Casimir bounds for Ni₄Cu as a strip of 3 edge-sharing triangles

Sites 1, 2, 4, 5 are Ni²⁺ (s = 1); site 3 is Cu²⁺ (s = 1/2). H = Σ J Sᵢ·Sⱼ over 7 bonds (model values, cm⁻¹):
J = 40 on 1–3, 2–3, 3–4, 3–5
J = 12 on 2–4
J = 4 on 1–2, 4–5
Bound E₀, the lowest of its 162 energies, by splitting H into solvable pieces.

Bounds are rounded outwards (lower ones down, upper ones up). Gaps, the slack and its shares come from the printed numbers.

If H is a sum of pieces, E₀ is at least the sum of their lowest eigenvalues. S(A) sums the spins on the sites A, so S(A)² = Σ s(s+1) + 2Σ Sᵢ·Sⱼ. Two such spins of sizes a and b, coupled to c (written a ⊗ b → c), have S(A)·S(B) = [c(c+1) − a(a+1) − b(b+1)]/2. Images are under (1 5)(2 4).

Minimizing each bond, E₀ ≥ −2×4×1×(1 + 1) − 4×40×(1/2)×(1 + 1) − 12×1×(1 + 1) = −200. That would need S₂·S(1,3,4) = −2×2 − 1 = −5, below its minimum −3.5.

A star is a site with some of its neighbours. A linear program shares the couplings among stars:
  40 S₃·S(1,2,4,5) ≥ −40×(1/2)×(4 + 1) = −100
  4 S₂·S(1,4) ≥ −4×1×(2 + 1) = −12; likewise S₄·S(2,5)
  4 S₂·S₄ ≥ −4×1×(1 + 1) = −8
Pairs in several pieces get their full J: 3×4 = 12 on 2–4 (and pairs equivalent by symmetry). So E₀ ≥ −100 − 2×12 − 8 = −132. No weights do better: ⟨Sᵢ·Sⱼ⟩ = −1 on 1–2, 4–5; −0.75 on 1–3, 3–5; −0.5 on 2–3, 3–4; −2 on 2–4 obeys all such inequalities at this energy. But it makes S(2,3,4)² = 4.75 + 2×(−2×0.5 − 2) = −1.25, below its minimum 0.75.

Adding triangles:
  12 S₃·S(1,2,4,5) ≥ −12×(1/2)×(4 + 1) = −30
  12 S₃·S(1,2,5) ≥ −12×(1/2)×(3 + 1) = −24; likewise S₃·S(1,4,5)
  2 S(1,2,3)² ≥ 2×(1/2)×(3/2) = 1.5; likewise S(3,4,5)²
  6 S(2,3,4)² ≥ 6×(1/2)×(3/2) = 4.5
Pairs in several pieces get their full J: 3×12 + 4 = 40 on 1–3, 2–3 (and pairs equivalent by symmetry). Subtract the squares' s(s+1) terms, 10×0.75 + 20×2 = 47.5. So E₀ ≥ −30 − 2×24 + 2×1.5 + 4.5 − 47.5 = −118. Bicliques such as S(1,4)·S(2,3) gain nothing.

S(A)², S(B)² and S(A)·S(B) commute, so mixed pieces are solvable too, bonded or not:
  40 S₃·S(1,2,4,5) + (26/9) S(1,2,4,5)² is least at 1/2 ⊗ 3 → 5/2: 40×(−2) + (26/9)×12 = −136/3
  −(28/9) S(1,5)·S(2,4) − (2/9) S(1,5)² + (28/9) S(2,4)² is least at 2 ⊗ 1 → 3: −(28/9)×2 − (2/9)×6 + (28/9)×2 = −4/3
  −(8/3) S₁·S(4,5) + (2/3) S(4,5)² is least at 1 ⊗ 2 → 3: −(8/3)×2 + (2/3)×6 = −4/3 [2 images]
Pairs in several pieces get their full J: 52/9 + 4/3 − 28/9 = 4 on 1–2; 52/9 − 8/3 − 28/9 = 0 on 1–4; 52/9 − 4/9 − 2×8/3 = 0 on 1–5; 56/9 + 52/9 = 12 on 2–4 (and pairs equivalent by symmetry). Subtract the squares' s(s+1) terms, 20×2 = 40. So E₀ ≥ −136/3 − 4/3 − 2×4/3 − 40 = −268/3.

Any state's mean energy bounds E₀ from above. A collinear state with 3 down frustrates 1–2, 2–4, 4–5 and gives −4×20 + 2×4 + 12 = −60. In a coupled state Sᵢ acts as gᵢS(A) (projection theorem), with g = 1 at first. Joining A to B adds the energy K times the product S(A)·S(B), where K = Σ J gᵢgⱼ over the bonds between them:
  Align S(1,5) to 2: g = 1/2.
  S₂ with S₄, 1 ⊗ 1 → 1: product (2 − 2 − 2)/2 = −1, K = 12, energy −12; g scales by 1/2 and 1/2.
  S(1,5) with S(2,4), 2 ⊗ 1 → 3: product (12 − 6 − 2)/2 = 2, K = 2×4×(1/2)×(1/2) = 2, energy 4; g scales by (6 + 2)/12 = 2/3 and 1/3.
  S(1,2,4,5) with S₃, 3 ⊗ 1/2 → 5/2: product (8.75 − 12 − 0.75)/2 = −2, K = 2×40×(1/3) + 2×40×(1/6) = 40, energy −80.
So E₀ ≤ −12 + 4 − 80 = −88, with S = 5/2.

method | certified E₀ | relative gap to −88.649
7 bonds | ≥ −200.000 | 126%
+ 21 stars | ≥ −132.000 | 49%
+ 3 triangles | ≥ −118.000 | 33%
+ 2 bicliques | ≥ −118.000 | 33%
4 pieces as above | ≥ −89.334 | 0.77%
SDP, ⟨O†O⟩ ≥ 0 for O linear in the spins (6 moments, <0.1 s) | ≥ −157.425 | 78%
SDP, O quadratic (31 moments, <0.1 s) | ≥ −89.002 | 0.40%
collinear | ≤ −60.000 | 32%
coupled | ≤ −88.000 | 0.73%
diagonalization (blocks ≤ 12, <0.1 s) | −88.650 to −88.649 | 0

Uncertified ⟨Sᵢ·Sⱼ⟩, averaged over images, in the ground state (coupled state in brackets): 0.342 (0.500) on 1–2, −0.658 (−0.667) on 1–3, −0.342 (−0.333) on 2–3, −0.949 (−1.000) on 2–4. The last split's slack, −88.649 + 89.334 = 0.685, divides among its pieces by how far their means in that state (from unrounded correlations) exceed their minima:
piece | mean | minimum | share with images
−(28/9) S(1,5)·S(2,4) − (2/9) S(1,5)² + (28/9) S(2,4)² | −0.99 | −4/3 | 50%
−(8/3) S₁·S(4,5) + (2/3) S(4,5)² | −1.162 | −4/3 | 50%
40 S₃·S(1,2,4,5) + (26/9) S(1,2,4,5)² | −136/3 | −136/3 | 0%

Diagonalization finds S = 5/2 for the ground state. It puts other total spins, led by 3/2, above −85.462, so at least 3.187 cm⁻¹ higher.